Casimir inequalities for a spin-(1, ½, ½, 1) Heisenberg strip with four sites, two triangles and one square per cell

Each cell n ∈ ℤ has spins aₙ, bₙ, cₙ and dₙ of lengths 1, ½, ½ and 1 (ħ = 1), and

H = Σₙ [aₙ·bₙ + cₙ·dₙ + aₙ·cₙ + bₙ·dₙ + bₙ·cₙ + cₙ·bₙ₊₁ + dₙ·aₙ₊₁].

Bound the ground-state energy per cell, e, in exact rationals by adding angular momenta.

Bounds and percentage ranges are rounded outwards (lower ends down, upper ends up), but a fraction's decimal after ≈ is rounded to the nearest. The gap and percentages come from the printed bounds.

Averaged over n, let x = ⟨aₙ·bₙ + cₙ·dₙ⟩/2, y = ⟨aₙ·cₙ + bₙ·dₙ⟩/2, z = ⟨bₙ·cₙ⟩, u = ⟨cₙ·bₙ₊₁⟩ and v = ⟨dₙ·aₙ₊₁⟩, so that e = 2x + 2y + z + u + v. A block here is two groups of spins, with one coupling inside each and one between them. The pairs in a group of total length A add up to [A(A + 1) − Σs(s + 1)]/2, and groups of lengths A ≥ B have a scalar product in [−B(A + 1), AB]. A block's lowest level, averaged over its images under the lattice's symmetries, is a linear inequality on the means, and a linear program combines these.

Single bonds give x ≥ −1, y ≥ −1, z ≥ −3/4, u ≥ −3/4 and v ≥ −2, so e ≥ −2 − 2 − 3/4 − 3/4 − 2 = −15/2 = −7.5.

Blocks of three spins:
- b₁·(a₁ + d₁) ≥ −½×(2 + 1), so x + y ≥ −3/2 (the last optimum had −2).
- With b₁ + c₁ of length 0 or 1, a₁·(b₁ + c₁) + 2 b₁·c₁ is at least 0 − 3/2 = −3/2 or −2 + 1/2 = −3/2, so x + y + 2z ≥ −3/2 (was −7/2).
- d₁·(c₁ + a₂) ≥ −1×(3/2 + 1), so x + v ≥ −5/2 (was −3).
- c₁·(a₁ + b₂) ≥ −½×(3/2 + 1), so y + u ≥ −5/4 (was −7/4).
Then e = (1/2)(x + y) + (1/2)(x + y + 2z) + (x + v) + (y + u) ≥ −3/4 − 3/4 − 5/2 − 5/4 = −21/4 = −5.25. An optimal point is x = −3/4, y = −3/4, z = 0, u = −1/2, v = −7/4.

Blocks of four spins:
- With b₁ + c₁ of length 0 or 1, (a₁ + d₁)·(b₁ + c₁) + 3 b₁·c₁ is at least 0 − 9/4 = −9/4 or −3 + 3/4 = −9/4, so 2x + 2y + 3z ≥ −9/4 (was −3).
- c₁·(a₁ + d₁ + b₂) ≥ −½×(5/2 + 1), so x + y + u ≥ −7/4 (was −2).
- d₁·(b₁ + c₁ + a₂) ≥ −1×(2 + 1), so x + y + v ≥ −3 (was −13/4).
Then e = (1/3)(2x + 2y + 3z) + (1/3)(x + y + u) + (1/3)(x + y + v) + (2/3)(x + v) + (2/3)(y + u) ≥ −3/4 − 7/12 − 1 − 5/3 − 5/6 = −29/6 ≈ −4.8333. An optimal point is x = −1/2, y = −1/2, z = −1/12, u = −3/4, v = −2. Such blocks of five or six gain nothing in x, y, z, u and v alone.

Bring in the uncoupled p = ⟨cₙ·aₙ₊₁ + dₙ·bₙ₊₁⟩/2 and q = ⟨bₙ·aₙ₊₁ + dₙ·cₙ₊₁⟩/2, which must cancel in the end:
- With b₁ + c₁ + a₂ of length 0, 1 or 2, 2 d₁·(b₁ + c₁ + a₂) + b₁·c₁ + b₁·a₂ + c₁·a₂ is at least 0 − 7/4 = −7/4, −4 − 3/4 = −19/4 or −6 + 5/4 = −19/4, so 2x + 2y + z + 2v + p + q ≥ −19/4.
- With b₁ + c₁ of length 0 or 1, −a₂·(b₁ + c₁) + b₁·c₁ is at least 0 − 3/4 = −3/4 or −1 + 1/4 = −3/4, so z − p − q ≥ −3/4.
Then e = (1/2)(2x + 2y + z + 2v + p + q) + (x + y + u) + (1/2)(z − p − q) ≥ −19/8 − 7/4 − 3/8 = −9/2 = −4.5. An optimal point is x = −1/2, y = −1/2, z = −1/12, u = −3/4, v = −5/3, p = 1/2, q = 1/6.

All two-group blocks of up to six among seven consecutive spins (ordered a₁, b₁, c₁, d₁, a₂, …), with 15 unknowns, stay at −9/2. The uncoupled p and q were picked with hindsight, by trying subsets of the means in this program's certificate.

From above, take products of blocks in which two groups at full length are coupled to their least total spin. The projection theorem gives the moments, and a bond between blocks has their product. Periods of 1 and 2 cells were searched.
- Single spins, repeated every two cells: point a₁, d₁, b₂, c₂ up and b₁, c₁, a₂, d₂ down. Then x = −1/2, y = −1/2, z = 1/4, u = −1/4 and v = −1, so e ≤ −3.
- Pairs: nothing lower was found.
- Up to four spins, repeated every cell: couple c₁ + a₂ (spin 3/2) with d₁ + b₂ (spin 3/2) to a singlet, so that, for example, ⟨c₁·b₂⟩ = −5/12, ⟨d₁·a₂⟩ = −5/3 and ⟨c₁·d₁⟩ = −5/6. Then x = −5/6, y = 0, z = 0, u = −5/12 and v = −5/3, so e ≤ −15/4 = −3.75.

Numerically, locally translation-invariant density matrices on 9 spins certify e ≥ −4.263 (2 s for the best cluster tried), and a matrix-product state of bond dimension 32 certifies e ≤ −4.186 (0.6 s). The gap between the rational bounds −9/2 and −15/4 is 0.750, about 18% of |e| ≈ 4.186. By the numerical bounds, the rational lower bound's own error is 31 to 42% of that gap.

The matrix-product state has x = −0.712, y = −0.586, z = 0.221, u = −0.320, v = −1.491, p = 0.449 and q = 0.356 (uncertified). Its excess over −9/2 is the sum of each inequality's slack times its multiplier:

inequality | slack | multiplier | product
2x + 2y + z + 2v + p + q ≥ −19/4 | 0.198 | 1/2 | 0.099
x + y + u ≥ −7/4 | 0.132 | 1 | 0.132
z − p − q ≥ −3/4 | 0.166 | 1/2 | 0.083

These products, from the rounded means, add up to 0.314.

With coupling J on the v bonds, e = 2x + 2y + z + u + Jv. Leaving out the uncoupled pairs, the inequalities above give:

J | optimal x, y, z, u, v | e ≥
0 to 1/3 | −1, −1/2, 1/4, −1/4, −3/2 | −3 − (3/2)J
1/3 to 4 | −1/2, −1/2, −1/12, −3/4, −2 | −17/6 − 2J